Counting the levels of a Coulomb-plus-square-root potential for bottom–charm mesons

In the continuum in three dimensions, H = −0.4∇² + V(r), in GeV and GeV⁻¹, for a reduced mass of 1.25, with V(r) = −0.35/r + 0.7√r. For E = 2.6, 2.3 and 1.9, limit the number N(ℓ) of levels below E with angular momentum ℓ, and the total Σ(2ℓ + 1)N(ℓ).

Limits and their constants are rounded outwards to the digits shown (lower ones down, upper ones up), before being turned into whole counts. The tables' limits and the percentages come from the printed numbers.

In t = ln r, N(ℓ) counts the levels of −d²/dt² − q below −λ², where λ = ℓ + ½ and q = r²(E − V)/0.4. At E = 2.6, q = 0.875r + 6.5r² − 1.75r^(5/2), which peaks at r ≈ 9.0 and vanishes at 14.1. As q ≤ 109.13 ≤ 10.5², only ℓ ≤ 9 can count (Hardy). Each nodal interval needs its own share of ∫q₊^p dt, where q₊ = max(q, 0) (Bargmann for p = 1, otherwise Glaser–Martin–Grosse–Thirring):
∫q₊ dt ≈ 135.901, times 1/2, gives N ≤ 67.96/λ
∫q₊² dt ≈ 9998.8, times 3/16, gives N ≤ 1875/λ³
∫q₊⁴ dt ≈ 8.2254×10⁷, times 945/8192, gives N ≤ 9489000/λ⁷
∫√q₊ dt ≈ 20.413, times 2/π, gives N ≤ 12.996, as V is monotonic (Calogero–Cohn)
Solvable wells in t, with y ∝ r^b, give both limits. Morse's c + A(2y − y²) has ⌈(√A − √(λ² − c))/|b| − ½⌉ levels. Pöschl and Teller's c + Ay/(1 + y)² has ⌈(√(A + b²/4) − 2√(λ² − c))/b − ½⌉ levels. A negative count means none. Interval arithmetic proves:
(a) Aimed at ℓ = 6, y = (r/9)^(3/2) allows q ≥ −11.53 + 120(2y − y²), so N ≥ ⌈6.802 − 2√(λ² + 11.53)/3⌉.
(b) Aimed at ℓ = 0, y = (r/8.5)^(3/2) allows q ≥ −1.89 + 91(2y − y²), so N ≥ ⌈5.859 − 2√(λ² + 1.89)/3⌉.
(c) Aimed at ℓ = 6, y = (r/7.9)⁴ allows q ≤ 29.02 + 392y/(1 + y)², so N ≤ ⌈4.475 − √(λ² − 29.02)/2⌉ for λ² > 29.02.
(d) Aimed at ℓ = 0, y = (r/9)^(5/4) allows q ≤ 0.01 + 110(2y − y²), so N ≤ ⌈7.891 − 4√(λ² − 0.01)/5⌉.
The table has the three integral limits that depend on λ, which are to be rounded down, and the lettered ones, which are to be rounded up. Then come the range that all the limits prove, Calogero and Cohn's included, and the true N from a validated node count.
ℓ | p=1 | p=2 | p=4 | (a) | (b) | (c) | (d) | proved | N
0 | 135.92 | 15000 | 1220000000 | 4.51 | 4.88 | none | 7.50 | 5–8 | 6
1 | 45.4 | 556 | 556000 | 4.32 | 4.50 | none | 6.70 | 5–7 | 6
2 | 27.2 | 120 | 15600 | 3.99 | 3.95 | none | 5.90 | 4–6 | 5
3 | 19.5 | 43.8 | 1480 | 3.55 | 3.35 | none | 5.10 | 4–6 | 4
4 | 15.2 | 20.6 | 254 | 3.04 | 2.72 | none | 4.30 | 4–5 | 4
5 | 12.4 | 11.3 | 62.4 | 2.49 | 2.07 | 3.93 | 3.50 | 3–4 | 3
6 | 10.5 | 6.83 | 19.4 | 1.91 | 1.42 | 2.66 | 2.70 | 2–3 | 2
7 | 9.07 | 4.45 | 7.11 | 1.31 | 0.77 | 1.87 | 1.90 | 2 | 2
8 | 7.996 | 3.06 | 2.96 | 0.69 | 0.11 | 1.19 | 1.10 | 1–2 | 1
9 | 7.16 | 2.19 | 1.36 | 0.07 | −0.55 | 0.57 | 0.30 | 1 | 1
The total, 238, is bracketed by 5 + 15 + 20 + 28 + 36 + 33 + 26 + 30 + 17 + 19 = 229 and 8 + 21 + 30 + 42 + 45 + 44 + 39 + 30 + 34 + 19 = 312. For ℓ ≤ 9, Bargmann alone allows 1322, and all the integrals 612. Numerically, as λ rises from ½, N drops at λ ≈ 1.53, 3.21, 4.86, 6.48, 8.08 and 9.66. These have Σλ ≈ 33.82 and Σλ³ ≈ 1852, which are 50% and 99% of their Lieb–Thirring limits, 67.96 and 1875.

At E = 2.3, q = 0.125(7r + 46r² − 14r^(5/2)), which peaks at r ≈ 7.1 and vanishes at 11.1. As q ≤ 61.02 ≤ 8.5², only ℓ ≤ 7 can count. The integrals are about 76.595, 3143.6, 8077200 and 15.493, so N ≤ 38.30/λ, 589.5/λ³, 931800/λ⁷ and 9.87.
(a) Aimed at ℓ = 5, y = (r/7.1)^(3/2) allows q ≥ −6.45 + 67(2y − y²), so N ≥ ⌈4.956 − 2√(λ² + 6.45)/3⌉.
(b) Aimed at ℓ = 0, y = (r/6.7)^(3/2) allows q ≥ −0.87 + 51(2y − y²), so N ≥ ⌈4.260 − 2√(λ² + 0.87)/3⌉.
(c) Aimed at ℓ = 5, y = (r/6.5)⁴ allows q ≤ 20.52 + 180y/(1 + y)², so N ≤ ⌈2.892 − √(λ² − 20.52)/2⌉ for λ² > 20.52.
(d) Aimed at ℓ = 0, y = (r/7.1)^(5/4) allows q ≤ 0.03 + 61(2y − y²), so N ≤ ⌈5.749 − 4√(λ² − 0.03)/5⌉.
ℓ | p=1 | p=2 | p=4 | (a) | (b) | (c) | (d) | proved | N
0 | 76.6 | 4720 | 120000000 | 3.23 | 3.55 | none | 5.38 | 4–6 | 5
1 | 25.6 | 175 | 54600 | 2.98 | 3.08 | none | 4.56 | 4–5 | 4
2 | 15.4 | 37.8 | 1530 | 2.58 | 2.48 | none | 3.76 | 3–4 | 3
3 | 10.95 | 13.8 | 145 | 2.07 | 1.84 | none | 2.96 | 3 | 3
4 | 8.52 | 6.47 | 24.94 | 1.51 | 1.19 | none | 2.16 | 2–3 | 2
5 | 6.97 | 3.55 | 6.13 | 0.91 | 0.54 | 1.34 | 1.36 | 1–2 | 1
6 | 5.90 | 2.15 | 1.91 | 0.30 | −0.12 | 0.57 | 0.56 | 1 | 1
7 | 5.11 | 1.40 | 0.70 | −0.33 | −0.78 | −0.09 | −0.24 | 0 | 0
The total, 95, is bracketed by 4 + 12 + 15 + 21 + 18 + 11 + 13 = 94 and 6 + 15 + 20 + 21 + 27 + 22 + 13 = 124.

At E = 1.9, q = 0.125(7r + 38r² − 14r^(5/2)), which peaks at r ≈ 4.9 and vanishes at 7.72. As q ≤ 25.33 ≤ 5.5², only ℓ ≤ 4 can count. The integrals are about 32.386, 549.04, 242660 and 10.292, so N ≤ 16.20/λ, 103.0/λ³, 28000/λ⁷ and 6.56.
(a) Aimed at ℓ = 0, y = (r/4.9)^(3/2) allows q ≥ −1.12 + 26(2y − y²), so N ≥ ⌈2.899 − 2√(λ² + 1.12)/3⌉.
(b) Aimed at ℓ = 0, y = (r/4.9)^(5/4) allows q ≤ 0.01 + 26(2y − y²), so N ≤ ⌈3.580 − 4√(λ² − 0.01)/5⌉.
ℓ | p=1 | p=2 | p=4 | (a) | (b) | proved | N
0 | 32.4 | 824 | 3590000 | 2.11 | 3.19 | 3–4 | 3
1 | 10.8 | 30.6 | 1640 | 1.67 | 2.39 | 2–3 | 2
2 | 6.48 | 6.60 | 45.9 | 1.08 | 1.59 | 2 | 2
3 | 4.63 | 2.41 | 4.36 | 0.46 | 0.79 | 1 | 1
4 | 3.60 | 1.14 | 0.75 | −0.19 | −0.01 | 0 | 0
The total, 26, is bracketed by 3 + 6 + 10 + 7 = 26 and 4 + 9 + 10 + 7 = 30.